Two spin-½ fermions on a ring with a barrier

Two spin-½ fermions (ħ = m = 1) move in the continuum on a ring of circumference 10, with −5 ≤ x ≤ 5, in the potential v(x) = 0.5χ[−0.5, 0.5], where χ is 1 on its interval and 0 elsewhere. They have the Rydberg-dressed repulsion w(r) = 0.5/[1 + (r/2)⁶] along the chord r = (10/π)|sin(πΔx/10)|. E is the lowest singlet without flux. What does a flux Φ of half a quantum do?

Bounds, including those on w and one-particle levels, are rounded outwards (lower ones down, upper ones up). Tabulated gaps come from the printed numbers.

The lowest one-particle levels are:
Φ | orbital | free wavenumber | energy to first order in v | certified at least
0 | 1 | 0 | 0 + 0.050 | 0.028
0 | 2, 3 | ±(1/5)π | 0.197 + 0.050 ± 0.047 | 0.200, 0.286
½ | 1, 2 | ±(1/10)π | 0.049 + 0.050 ± 0.049 | 0.050, 0.119
Dropping w gives E ≥ 2 × 0.028 = 0.056, and w ≥ w(10/π) ≥ 0.028 raises that to 0.084.

A preliminary trial state gives E ≤ 0.24. Bazley's inequality w ≥ P[P(w + c)⁻¹P]⁻¹P − c holds for any projection P and shift c > 0. If P keeps the orbital products with energy under the cutoff 0.24 + c, all others stay at or above 0.24, and a finite matrix gives the bound. For the orbitals (1,1) alone, ⟨w⟩ ≈ 0.262 would become 1/3.160 − 0.15 ≈ 0.166 at c = 0.15. The cutoff 0.39 keeps (1,1), (1,2) and (1,3), where 1/(w + 0.15) ≈ [[3.160, 0, −0.604], [0, 2.214, 0], [−0.604, 0, 2.588]]. From unrounded entries and orbital energies, H becomes [[0.238, 0, 0.077], [0, 0.530, 0], [0.077, 0, 0.569]], which gives 0.220. The final trial state's main configurations in the first eight orbitals have these uncertified weights.
orbitals | energy | in that matrix's lowest state | in the final trial state
(1,1) | 2 × 0.028 = 0.056 | 0.9532 | 0.8257
(2,2) | 2 × 0.200 = 0.400 | left out | 0.1041
(1,3) | 0.028 + 0.286 = 0.314 | 0.0468 | 0.0436
(3,3) | 2 × 0.286 = 0.572 | left out | 0.0262
all others | – | under 0.0005 | 0.0004

Rayleigh–Ritz gives upper bounds, and gaps are relative to w's effect, 0.178.
c | cutoff | states | lower | upper | gap | time
0.15 | 0.39 | 3 | 0.220 | 0.304 | 47% | 40 ms
0.7 | 0.94 | 8 | 0.2336 | 0.2348 | 0.67% | 50 ms
3 | 3.24 | 26 | 0.23418 | 0.23439 | 0.12% | 40 ms
10 | 10.24 | 86 | 0.2342169 | 0.2342205 | 0.0020% | 60 ms
At the fixed cutoff 3.24, c = 0.15 gives 0.232798, c = 1.5 gives 0.234013, c = 3 gives 0.234183 and c = 3.3 gives only the omitted states' 3.24 − 3.3 = −0.06. Altogether 0.2342169 ≤ E ≤ 0.2342205. Even without w, the enclosures of the orbital energies would leave a gap of 1.8×10⁻⁶.

The same method encloses the other states.
state | bound without w | main orbitals and weight | lower | upper | minus E
lowest triplet at Φ = 0 | 0.228 | (1,2), 98% | 0.3168113 | 0.3168133 | [0.0825908, 0.0825964]
lowest singlet at Φ = ½ | 0.100 | (1,1), 63% | 0.2930950 | 0.2930972 | [0.0588745, 0.0588803]
lowest triplet at Φ = ½ | 0.169 | (1,2), 98% | 0.2607698 | 0.2607730 | [0.0265493, 0.0265561]
The flux raises the ground state by between 0.0265493 and 0.0265561. The ground state is a singlet at Φ = 0 and a triplet at Φ = ½.

Other repulsions give:
w | ground state at Φ = 0 | at Φ = ½ | shift
0.05/[1 + (r/2)⁶] | singlet [0.08195, 0.08196] | singlet [0.12963, 0.12964] | [0.04767, 0.04769]
0.125/[1 + (r/2)⁶] | singlet [0.11607, 0.11608] | singlet [0.16911, 0.16912] | [0.05303, 0.05305]
0.25/[1 + (r/2)⁶] | singlet [0.16391, 0.16393] | triplet [0.21844, 0.21845] | [0.05451, 0.05454]
0.75/[1 + (r/2)⁶] | singlet [0.28483, 0.28484] | triplet [0.29865, 0.29866] | [0.01381, 0.01383]